He⁺ in a hard sphere with an axial octupole

In atomic units and without spin, H = ½p² − 2/r + 0.1(2z³ − 3x²z − 3y²z) in the continuum ball r < 2, with ψ = 0 at its wall. Enclose E, the lowest level with L_z = 0. Levels are counted within that sector.

Bounds are rounded outwards (lower ones and floors down, upper ones up). Gaps come from the printed numbers.

Split off U = 0.1(2z³ − 3x²z − 3y²z), which is at least −1.6 in the ball. The rest separates, and local energies bound its first levels:
level | orbital | at least | with U = −1.6
1 | 1s | −1.934 | −3.534
2 | 2p | 0.574 | −1.026
3 | 2s | 1.680 | 0.080
4 | 3d | 2.485 | 0.885

Try f = (2 − r)Y(0, 0), where Y(ℓ, m) are normalized spherical harmonics with Condon–Shortley signs.
  (2z³ − 3x²z − 3y²z)Y(0, 0) = r³[(2√7/7)Y(3, 0)], and ⟨r³⟩ = 10/7.
With ⟨½p²⟩ = 5/4 and ⟨1/r⟩ = 5/4, E ≤ 1.25 − 2.5 ≤ −1.250, and the variance is 2.835. Temple's bound E ≥ ⟨H⟩ − variance/(ρ − ⟨H⟩) needs a floor ρ under level 2 but above ⟨H⟩, and −1.026 is one.

To raise it, replace U by sU − 1.6(1 − s), so that every level rises with s. A floor ρ for one level then stays valid at larger s. There, each negative root of (H − ρ)v = μ(H − ρ)²v in a basis gives a floor ρ + 1/μ for one of the levels below (Lehmann). With 105 polynomials, and each s chosen beforehand from their Ritz values:
s | floor used | new floors, from level 1 | seconds, given the matrices
0.45 | 0.885 for level 4 | −2.814, −0.309, 0.798 | 0.005
1 | 0.798 for level 3 | −1.934, 0.562 | 0.004
With ρ = 0.562 as the floor for level 2, the single function f gives E ≥ −1.2500 − 2.835/1.812 ≥ −2.9. Two orthogonal functions, each normalized, do better:
function | row of H | row of H² | coefficient
(2 − r)Y(0, 0) | −1.250, 1.323 | 4.397, 0.029 | 5
(2 − r)(r − 1)Y(0, 0) | 1.323, 1.750 | 0.029, 14.923 | −1
That mixture has ⟨H⟩ ≈ −42.73/26 ≈ −1.643, ⟨H²⟩ ≈ 124.558/26 ≈ 4.791 and variance 2.09, so −2.60 ≤ E ≤ −1.64.

Lehmann's lower bound is Temple's for the best mixture. Here it and Ritz's upper bound use polynomials in r, x, y and z that vanish at the wall, and Δ ≈ 2.50 is the distance to level 2.
degree | functions | Lehmann from −1.026 | Lehmann from 0.562 | Ritz | gap/Δ | seconds, given the matrices
1 | 1 | −14 | −2.9 | −1.2 | 0.68 | 0.003
2 | 3 | −4.9 | −2.58 | −1.74 | 0.34 | 0.003
3 | 6 | −2.84 | −2.24 | −1.91 | 0.13 | 0.003
4 | 10 | −2.030 | −1.966 | −1.932 | 0.014 | 0.004
5 | 15 | −1.9390 | −1.9357 | −1.9338 | 7.6e-4 | 0.004
7 | 28 | −1.9339411 | −1.9339358 | −1.9339328 | 1.2e-6 | 0.004
9 | 45 | −1.9339329494 | −1.9339329434 | −1.9339329399 | 1.4e-9 | 0.005

The best function has ⟨2z³ − 3x²z − 3y²z⟩ ≈ −0.0175 (f has 0), and its largest weights are 0.99987 on Y(0, 0) and 1.3e-4 on Y(3, 0) (uncertified).

Scaling the applied field:
factor | steps in s | level 2's floor before | after | lower | upper
0.1 | 0 | 0.414 | 0.414 | −1.93308 | −1.93306
0.3 | 1 | 0.094 | 0.573 | −1.93315 | −1.93313
0.7 | 1 | −0.546 | 0.457 | −1.93349 | −1.93348
1 | 2 | −1.026 | 0.562 | −1.93394 | −1.93393
1.3 | 2 | −1.506 | 0.553 | −1.93454 | −1.93453